A particle in a wavy disc with the harmonics 1, 2 and 4

A hard wall follows (ρ cos t, ρ sin t), with ρ = 1 + 0.3 cos t + 0.15 cos 2t − 0.05 cos 4t. Bound the lowest eigenvalue λ of the continuum −∇² inside.

Bounds, including those on the sums u and v, are rounded outwards (lower ones down, upper ones up). Percentages come from the printed bounds.

The area is 1.0575π, so Faber–Krahn gives λ ≥ 5.468. In polar coordinates, these two sums solve −∇²ψ = k²ψ exactly, for k = 2.35 and 2.41:

u = J₀(2.35r) + 0.7 J₁(2.35r) cos θ + 0.62 J₂(2.35r) cos 2θ + 0.07 J₃(2.35r) cos 3θ − 1.7 J₄(2.35r) cos 4θ + 4 J₅(2.35r) cos 5θ − 4.7 J₆(2.35r) cos 6θ
v = J₀(2.41r) + 0.78 J₁(2.41r) cos θ + 0.69 J₂(2.41r) cos 2θ − 0.03 J₃(2.41r) cos 3θ − 1.4 J₄(2.41r) cos 4θ + 3.3 J₅(2.41r) cos 5θ − 3.9 J₆(2.41r) cos 6θ

Along the part of the wall that symmetry doesn't repeat, with each term rounded to four decimals and left out if that gives zero:

t | r | u on the wall | v on the wall
0° | 1.400 | −0.3421 + 0.1573 + 0.2968 + 0.0250 − 0.2938 + 0.2518 − 0.0870 = 0.0080 | −0.3595 + 0.1482 + 0.3258 − 0.0111 − 0.2594 + 0.2298 − 0.0822 = −0.0084
15° | 1.395 | −0.3392 + 0.1554 + 0.2575 + 0.0176 − 0.1453 + 0.0642 = 0.0102 | −0.3570 + 0.1472 + 0.2828 − 0.0078 − 0.1284 + 0.0586 = −0.0046
30° | 1.360 | −0.3190 + 0.1595 + 0.1499 + 0.1352 − 0.1937 + 0.0748 = 0.0067 | −0.3391 + 0.1554 + 0.1654 + 0.1196 − 0.1771 + 0.0707 = −0.0051
45° | 1.262 | −0.2483 + 0.1741 − 0.0150 + 0.2168 − 0.1160 = 0.0116 | −0.2739 + 0.1783 + 0.0067 + 0.1927 − 0.1064 = −0.0026
60° | 1.100 | −0.0897 + 0.1662 − 0.1417 − 0.0163 + 0.0701 + 0.0452 − 0.0239 = 0.0099 | −0.1204 + 0.1779 − 0.1603 + 0.0073 + 0.0627 + 0.0417 − 0.0228 = −0.0139
75° | 0.923 | 0.1280 + 0.1015 − 0.2087 − 0.0078 − 0.0385 + 0.0395 = 0.0140 | 0.0972 + 0.1115 − 0.2388 + 0.0035 − 0.0346 + 0.0366 = −0.0246
90° | 0.800 | 0.2934 − 0.2016 − 0.0462 + 0.0040 = 0.0496 | 0.2656 − 0.2321 − 0.0417 + 0.0038 = −0.0044
105° | 0.767 | 0.3379 − 0.1054 − 0.1648 + 0.0049 − 0.0199 − 0.0167 = 0.0360 | 0.3112 − 0.1175 − 0.1900 − 0.0022 − 0.0179 − 0.0156 = −0.0320
120° | 0.800 | 0.2934 − 0.2035 − 0.1008 + 0.0077 + 0.0231 − 0.0105 − 0.0040 = 0.0054 | 0.2656 − 0.2263 − 0.1161 − 0.0035 + 0.0209 − 0.0098 − 0.0038 = −0.0730
135° | 0.838 | 0.2418 − 0.2864 + 0.0061 + 0.0546 + 0.0185 = 0.0346 | 0.2128 − 0.3174 − 0.0028 + 0.0493 + 0.0172 = −0.0409
150° | 0.840 | 0.2386 − 0.3505 + 0.1076 + 0.0276 + 0.0230 + 0.0053 = 0.0516 | 0.2096 − 0.3884 + 0.1236 + 0.0249 + 0.0213 + 0.0050 = −0.0040
165° | 0.815 | 0.2728 − 0.3927 + 0.1791 − 0.0057 − 0.0247 − 0.0060 = 0.0228 | 0.2444 − 0.4361 + 0.2060 + 0.0026 − 0.0223 − 0.0055 = −0.0109
180° | 0.800 | 0.2934 − 0.4071 + 0.2016 − 0.0077 − 0.0462 − 0.0211 − 0.0040 = 0.0089 | 0.2656 − 0.4527 + 0.2321 + 0.0035 − 0.0417 − 0.0196 − 0.0038 = −0.0166

A fine grid with a bound on the second derivative proves u ≥ 0.0052 and v ≤ −0.0020 on the whole wall. As v(0) = 1, a nodal domain of v lies inside, so λ ≤ 2.41² = 5.8081. If u were negative somewhere inside, that nodal domain would have the level 2.35², and so by Faber–Krahn an area of at least 1.047π. For r ≤ 0.15, |Jₘ(x)| ≤ (x/2)ᵐ/m! gives u ≥ J₀(0.3525) − 0.134 > 0. The remaining area 1.035π is too small. So u is positive, and by Barta λ ≥ 2.35² = 5.5225. Linear programs for the coefficients, which must leave a margin for the gaps in the grid, give:

highest order | lower | upper | gap/upper | time
0 | 2.95 | 9.84 | 70% | 0.2 s
1 | 4.45 | 9.04 | 51% | 0.5 s
2 | 5.03 | 6.32 | 20% | 0.5 s
4 | 5.33 | 5.98 | 11% | 0.6 s
7 | 5.57 | 5.78 | 3.6% | 0.9 s
11 | 5.649 | 5.708 | 1.0% | 1.3 s
17 | 5.661 | 5.696 | 0.61% | 1.3 s

The best lower bound, 5.661, beats Faber–Krahn by 3.5%.